One electron on the bare nuclei of C₃H₈O₂ (SMILES COCCO)

The 13 nuclei of C₃H₈O₂ are fixed by this idealized Z-matrix, in bohr and degrees:
C1
O2 C1 2.7
C3 O2 2.7 C1 111
C4 C3 2.9 O2 108 C1 180
O5 C4 2.7 C3 110 O2 −60
H6 C1 2.05 O2 108 C3 180
H7 C1 2.05 O2 110 C3 −60
H8 C1 2.05 O2 110 C3 60
H9 C3 2.05 O2 109 C1 60
H10 C3 2.05 O2 110 C1 −60
H11 C4 2.05 C3 111 O2 60
H12 C4 2.05 C3 111 O2 180
H13 O5 1.85 C4 105 C3 50
One nonrelativistic electron in ℝ³ has H = −½Δ − Σ Zᵢ/rᵢ in atomic units. We enclose the deepest levels of this ion, C₃H₈O₂⁴¹⁺.

Bounds are rounded outwards (lower ones down, upper ones up). Percentages come from the printed numbers.

Near a nucleus Z, the other 12 attract by Φ + U₁ + U₂ + …, where the multipole Uₗ has the angular mean square (Mₗrˡ)²/(2l+1), so M₁ is the field. Its 1s level should be near e = −Z²/2 − Φ. Distances are shown rounded, but all sums use them unrounded.
C1: Φ = 8/2.7 + 6/4.45 + 6/6.98 + 8/7.81 + 3×1/2.05 + 1/4.90 + 1/4.93 + 1/7.56 + 1/8.53 + 1/6.82 ≈ 8.462, so e ≈ −26.462. The fields, 1.1 from O2, 0.30 from C3, 0.24 from H6, 0.24 from H7 and 8 more, combine to M₁ = 1.48; M₂ = 0.370 and M₃ = 0.251.
O2: Φ = 2×6/2.7 + 6/4.53 + 8/5.31 + 1/3.86 + 3×1/3.91 + 1/3.89 + 1/5.03 + 1/6.33 + 1/4.37 ≈ 9.144, so e ≈ −41.144. The fields, 0.82 from C1, 0.82 from C3, 0.29 from C4, 0.28 from O5 and 8 more, combine to M₁ = 1.13; M₂ = 0.480 and M₃ = 0.188.
C3: Φ = 6/4.45 + 8/2.7 + 6/2.9 + 8/4.59 + 1/6.20 + 2×1/4.93 + 2×1/2.05 + 2×1/4.11 + 1/4.66 ≈ 10.367, so e ≈ −28.367. The fields, 1.1 from O2, 0.71 from C4, 0.38 from O5, 0.30 from C1 and 8 more, combine to M₁ = 1.24; M₂ = 0.334 and M₃ = 0.269.
C4: Φ = 6/6.98 + 8/4.53 + 6/2.9 + 8/2.7 + 1/8.39 + 2×1/7.59 + 1/4.09 + 1/4.08 + 2×1/2.05 + 1/3.65 ≈ 9.779, so e ≈ −27.779. The fields, 1.1 from O5, 0.71 from C3, 0.39 from O2, 0.24 from H11 and 8 more, combine to M₁ = 1.28; M₂ = 0.289 and M₃ = 0.272.
O5: Φ = 6/7.81 + 8/5.31 + 6/4.59 + 6/2.7 + 1/8.87 + 1/8.14 + 1/8.99 + 1/5.07 + 1/6.35 + 2×1/3.87 + 1/1.85 ≈ 7.563, so e ≈ −39.563. The fields, 0.82 from C4, 0.29 from H13, 0.28 from C3, 0.28 from O2 and 8 more, combine to M₁ = 1.55; M₂ = 0.334 and M₃ = 0.160.

Cutting space into disjoint balls and their exterior, with Neumann conditions, lowers every level. For a nucleus alone in a ball of radius d, the slopes of hydrogen's regular s and p solutions at Zd give floors, in units of Z²: O (d = 0.7) has its first two levels above −0.503×64 and −0.181×64; C (d = 0.9) has its first two levels above −0.504×36 and −0.183×36; H (d = 0.6) has no level under −2.557. In O2's ball the others attract by at most Σ Z/(distance − 0.7) ≈ 2×6/2 + 6/3.83 + 8/4.61 + 1/3.16 + 3×1/3.21 + 1/3.19 + 1/4.33 + 1/5.63 + 1/3.67, which rounds up to 11.6. The exterior's potential is harmonic, so it is lowest on some ball's surface. For each ball, here are that attraction, the floors under its first two levels, and the floor under the potential on its surface.
ball | others | first | second | surface
C1 | 11.9 | −30.1 | −18.5 | −18.6
O2 | 11.6 | −43.8 | −23.2 | −23.1
C3 | 14.7 | −32.9 | −21.3 | −21.4
C4 | 13.8 | −32.0 | −20.4 | −20.5
O5 | 9.5 | −41.7 | −21.1 | −21.0
H13 (the worst H) | 14.3 | −16.9 | – | −16.0
So at most 5 levels lie under ρ = −23.2, set by O2's second level, and the ground energy is at least −43.8, against −882 for the united atom.

With that count, Temple's lower bound lies about σ²/(−23.2 − e) under the energy of a trial function with variance σ². A plain 1s has σ² ≈ M₁²/Z² + 9M₂²/2Z⁴ + 45M₃²/Z⁶. The factor 1 + Σ Uₗ(1/(lZ²) + r/((l+1)Z)), over l ≤ L, cancels those multipoles and gains about 9M₁²/4Z⁴ + 15M₂²/2Z⁶ + 525M₃²/8Z⁸.
C1: σ² ≈ 1.48²/36 + 0.370²/288 + 0.251²/1037 ≈ 0.061, and with every remainder bounded it is at most 0.063, costing 0.063/3.26 = 0.019. Polarizing gains 0.0038 + 2.2×10⁻⁵ + 2.5×10⁻⁶, and leaves σ² ≤ 0.0011, 0.00025, 0.00017 for L = 1, 2, 3.
O2: σ² ≈ 1.13²/64 + 0.480²/910 + 0.188²/5825 ≈ 0.020, and with every remainder bounded it is at most 0.021, costing 0.021/17.9 = 0.0012. Polarizing gains 0.00070 + 6.6×10⁻⁶ + 1.4×10⁻⁷, and leaves σ² ≤ 0.00027, 1.2×10⁻⁵, 4.1×10⁻⁶ for L = 1, 2, 3.
C3: σ² ≈ 1.24²/36 + 0.334²/288 + 0.269²/1037 ≈ 0.043, and with every remainder bounded it is at most 0.044, costing 0.044/5.17 = 0.0085. Polarizing gains 0.0027 + 1.8×10⁻⁵ + 2.8×10⁻⁶, and leaves σ² ≤ 0.00062, 0.00017, 7.8×10⁻⁵ for L = 1, 2, 3.
C4: σ² ≈ 1.28²/36 + 0.289²/288 + 0.272²/1037 ≈ 0.046, and with every remainder bounded it is at most 0.047, costing 0.047/4.58 = 0.010. Polarizing gains 0.0028 + 1.3×10⁻⁵ + 2.9×10⁻⁶, and leaves σ² ≤ 0.00051, 0.00018, 8.4×10⁻⁵ for L = 1, 2, 3.
O5: σ² ≈ 1.55²/64 + 0.334²/910 + 0.160²/5825 ≈ 0.038, and with every remainder bounded it is at most 0.038, costing 0.038/16.4 = 0.0023. Polarizing gains 0.0013 + 3.2×10⁻⁶ + 1.0×10⁻⁷, and leaves σ² ≤ 0.00018, 2.0×10⁻⁵, 1.4×10⁻⁵ for L = 1, 2, 3.

Lehmann's method treats the 5 functions together: if (H−λ)(H−ρ) is negative on the span of m of them, m levels lie between λ and ρ. Terms between sites are bounded by Cauchy–Schwarz. This and Ritz's upper bounds take 0.6 s of interval arithmetic. The table has each level's enclosure without polarization, its widths before rounding as L grows, and the best enclosure.
level | near | L=0 | widths at L=1, 2, 3 | best | width/Φ
1 | O2 | [−41.1449, −41.1437] | 1×10⁻⁵, 6×10⁻⁷, 2×10⁻⁷ | [−41.1444731, −41.1444728] | 3×10⁻⁶%
2 | O5 | [−39.5651, −39.5626] | 1×10⁻⁵, 1×10⁻⁶, 7×10⁻⁷ | [−39.5640157, −39.5640149] | 1×10⁻⁵%
3 | C3 | [−28.3759, −28.3674] | 0.0001, 3×10⁻⁵, 1×10⁻⁵ | [−28.37014, −28.37011] | 0.0003%
4 | C4 | [−27.789, −27.778] | 0.0001, 4×10⁻⁵, 2×10⁻⁵ | [−27.78171, −27.78168] | 0.0003%
5 | C1 | [−26.481, −26.461] | 0.0003, 7×10⁻⁵, 5×10⁻⁵ | [−26.46588, −26.46582] | 0.0007%

The O levels spread over at least 1.58, from O2 up to O5. The C levels spread over at least 1.90, from C3 up to C1. To more digits C1's e is in [−26.4619647, −26.4619646], so level 5 lies between 0.00385 and 0.00392 below it. The balls' −43.8 was 6.5% too low.